Electron capture from Li²⁺ (n = 3) into Al¹²⁺ (n = 10)

An electron in ℝ³ has H = −½Δ − 13/r_A − 3/r_B in atomic units, with A and B fixed R apart. In ξ = (r_A+r_B)/R and η = (r_B−r_A)/R, the level 10kσ of AlLi¹⁵⁺ has axial angular momentum m = 0, 2 nodes in ξ and 7 nodes in η, and 11lσ has one more in η (the names are those of the united atom). How close do their energies E come for 17 ≤ R ≤ 27?

Bounds are rounded outwards (lower ones down, upper ones up). Percentages and the tables' bounds on the gap come from the printed numbers.

A's n = 10 parabolic state with n₁ = 2, n₂ = 7 has E ≈ −0.8450 − 3/R − 225/(13R²) − 7650/(169R³), and B's n = 3 state with n₂ = 0 has E ≈ −1/2 − 13/R + 39/R² − 104/R³. To order 1/R these uncertified curves meet at 10/(69/200) = 29.0, and with all their terms at 21.9. Their combinations have 7 + 0 = 7 or 8 nodes in η.

With E = −2p²/R², 2r_Ar_B(H−E) is the sum of X = −∂(ξ²−1)∂ + p²(ξ²−1) − 16Rξ on ξ > 1 and Y = −∂(1−η²)∂ + p²(1−η²) − 10Rη on |η| < 1. Both levels use X's third eigenvalue α, with Y's eighth or ninth β. Those never coincide, so 10kσ and 11lσ can't cross. As α + β grows with p and vanishes at a level, the level is above a trial energy exactly when α + β > 0 there. On Laguerre and Legendre series, X and Y are diagonal plus a sum of squares. Dropping the squares beyond a cut gives exact floors under α and β, and zeroing the coefficients beyond it gives ceilings.
At R = 22.123 and p = 15.802, 10kσ has α ≤ −243.336 and β ≤ 243.322, so α + β ≤ −0.014, and 11lσ has α ≥ −243.337 and β ≥ 243.342, so α + β ≥ 0.005. In Y, 249.7(1−η²) − 221.2η crests at η = −0.44 with the value 298.7, 55.4 above 10kσ's β ≈ 243.3, so the electron has to tunnel from B to A.

At 22.123, cuts at N Laguerre and L Legendre terms give:
N | L | 10kσ | 11lσ | apart by at least | time
5 | 23 | [−1.039, −1.019] | [−1.025, −1.015] | overlap | 20 ms
5 | 26 | [−1.0246, −1.0200] | [−1.0229, −1.0199] | overlap | 20 ms
6 | 26 | [−1.02092, −1.02042] | [−1.02049, −1.02027] | overlap | 20 ms
6 | 29 | [−1.020527, −1.020454] | [−1.020416, −1.020350] | 0.000038 | 20 ms
7 | 29 | [−1.020467, −1.020463] | [−1.020363, −1.020359] | 0.0001 | 20 ms
8 | 32 | [−1.020464, −1.020463] | [−1.020360, −1.020359] | 0.000103 | 20 ms

From 17 to 27 the two trade places. The last column has each one's probability (uncertified) of being on B's side of the crest in Y's potential.
R | 10kσ | 11lσ | gap ≤ | on B
17 | [−1.158, −1.157] | [−1.095, −1.094] | 0.064 | >0.99, 0.02
22.11 | [−1.02071, −1.02070] | [−1.02053, −1.02052] | 0.00019 | 0.91, 0.09
22.118 | [−1.02055, −1.02054] | [−1.02043, −1.02042] | 0.00013 | 0.74, 0.26
22.123 | [−1.0204639, −1.0204638] | [−1.0203598, −1.0203597] | 0.000105 | 0.51, 0.49
22.128 | [−1.02040, −1.02039] | [−1.02028, −1.02027] | 0.00013 | 0.27, 0.73
22.14 | [−1.02026, −1.02025] | [−1.02005, −1.02004] | 0.00022 | 0.06, 0.94
27 | [−0.983, −0.982] | [−0.935, −0.934] | 0.049 | <0.01, >0.99

A table says nothing between its rows, but the product RE falls as R grows, by the virial theorem. So on a stretch [x, y] the gap is at least (y × 11lσ's floor at y − x × 10kσ's ceiling at x)/y. For instance,
on [25.8, 27], (25.8×0.989 − 27×0.935)/27 ≥ 0.0100;
on [24.87, 25.8], (24.87×0.996 − 25.8×0.954)/25.8 ≥ 0.00609;
on [24.18, 24.87], (24.18×1.001 − 24.87×0.969)/24.87 ≥ 0.00422;
on [22.1231, 22.1242], (22.1231×1.020462 − 22.1242×1.020341)/22.1242 ≥ 7.02×10⁻⁵;
on [22.122, 22.1231], (22.122×1.020479 − 22.1231×1.020359)/22.1231 ≥ 6.92×10⁻⁵;
on [22.1208, 22.122], (22.1208×1.020499 − 22.122×1.020375)/22.122 ≥ 6.86×10⁻⁵;
on [17.4, 18.48], (17.4×1.144 − 18.48×1.067)/18.48 ≥ 0.0101;
on [17, 17.4], (17×1.157 − 17.4×1.087)/17.4 ≥ 0.0434.
61 stretches prove a gap of at least 6.00×10⁻⁵, 93 stretches (1.9 s) prove 9.50×10⁻⁵, and 153 stretches (3.4 s) prove 0.000102. So the least gap is in [0.000102, 0.000105], which fixes it to 2.9%; its top end is 0.021% of Li²⁺'s n = 3 binding energy.

The slopes of the two series differ by 10/R² − 113/R³ + 176/R⁴ = 0.0107 at R = 22.1. With that, Landau–Zener theory (no bound) gives even odds of capture in one passage at the radial speed π(0.000105)²/(2 ln 2 × 0.0107) = 2.3×10⁻⁶.